Torsional levels of 2-fluorothiophenol

Let φ be the C(also bonded to C and F)–C–S–H dihedral angle of 2-fluorothiophenol (SMILES Fc1ccccc1S). In cm⁻¹, on 2π-periodic functions,

H = −F d²/dφ² + V, F = 9.56, V = 479 − 213 cos φ − 339 cos 2φ + 60 cos 3φ + 4 cos 4φ + 9 cos 5φ.

V was fitted to MP2/def2-TZVP energies along a relaxed scan (rms error 4 cm⁻¹), and F to the inverse reduced moment of inertia; the rounded numbers define H. Let E₀ < E₁ < … be the levels whose states are even in φ. Bound the ground level E₀ and the spacings above it, and find what they prove about the shape of 2-fluorothiophenol. All claims are about this model, not about experiment.

Bounds, including derived ones, the tabulated min U and any figure marked "at least", are rounded outwards (lower ones down, upper ones up). Percentages come from the printed numbers.

Between 0° and 180°, V peaks at 104° (863.8). The well at 0° has V = 0.00 and V″ = 740.00, so its harmonic quantum is √(2·9.56·740.00) = 118.95 and its harmonic ground level 59.48. The well at 180° has V = 288.00 and V″ = 1844.0, so its harmonic quantum is √(2·9.56·1844.0) = 187.77 and its harmonic ground level 381.89.

For any S(φ), Barta's inequality with exp S gives E₀ ≥ min U, where U = V − 9.56(S″ + S′²). A cosine series S makes U a polynomial in cos φ, whose minimum is checked by Sturm's theorem.

S = 6.4 cos φ gives U ≈ 283.21 − 151.82 cos φ − 143.21 cos 2φ + 60.00 cos 3φ + 4.00 cos 4φ + 9.00 cos 5φ, with the minima 59.29 at 16° and 227 at 180°.

S = 8.8 cos φ − 0.58 cos 2φ gives a U with the minima 60.93 at 15° and 64.35 at 115°.

S = 6.4959 cos φ + 0.72926 cos 2φ − 0.32019 cos 3φ gives a U with the minima 62.4271 at 11°, 62.4271 at 35° and 281 at 180°.

cosines in S | best min U found | distance to the upper bound 62.450427, relative to the zero-point energy 62.5 | time
1 | 59.2 | 5.2% | 70 ms
2 | 60.9 | 2.5% | 100 ms
3 | 62.427 | 0.037% | 100 ms
4 | 62.4419 | 0.014% | 200 ms
6 | 62.45027 | 0.00025% | 500 ms

Excited levels need another argument. Keep cos mφ for m ≤ M. Within the omitted waves H ≥ 9.56m², and only the first 5 of them couple back, so a finite matrix bounds every level from below. That floor passes E₂ only from m ≈ √(377.1/9.56) = 6.3. The upper ends are Ritz values, and the results after this table use M = 20. Rows that would repeat the one above are left out.

M | E₀ | E₂ | time
4 | [42, 69] | [259, 451] | 5 ms
8 | [62.45009, 62.45085] | [376.94, 377.19] | 10 ms
12 | [62.450426, 62.450429] | [377.08193, 377.08210] | 10 ms
16 | [62.450426, 62.450427] | [377.081986, 377.081987] | 10 ms

In this table Barta's bound with 4 cosines is passed at M = 8. The lowest harmonic level, 59.48, is too low by at least 2.9.

With E₁ in [323.1375, 323.1376], the spacing E₁ − E₀ is 260.68 to 260.69. The same truncation works in the other sector, where the bounds are subtracted before rounding. Among sin mφ, the lowest level is 128.43 to 128.44 above E₀. E₀ is about 801.3 below the lowest peak, at 104°.

Which levels belong to the well at 180°? A Ritz vector's residual, over the certified distance to the neighbouring levels, bounds the error in any probability (Davis–Kahan), here by 3×10⁻⁶. The weights from 104° to 180°, with its symmetric images, are:

level | energy | weight
E₀ | [62.450426, 62.450427] | ≤ 0.001
E₁ | [323.1375, 323.1376] | ≤ 0.001
E₂ | [377.081986, 377.081987] | ≥ 0.999

So E₂ is the first of these levels to lie mostly in that range, and it is below the well's rim, 863.8. That conformer of 2-fluorothiophenol is 314.63 to 314.64 cm⁻¹ above the ground level. Against the well at 0°, the minima alone would say 288.00, and the harmonic levels 322.41.

Gaps and ratios use the printed bounds unless stated. Intermediate decimals and uncertified values are each rounded from full precision, but the harmonic levels and the differences between wells use the printed ones.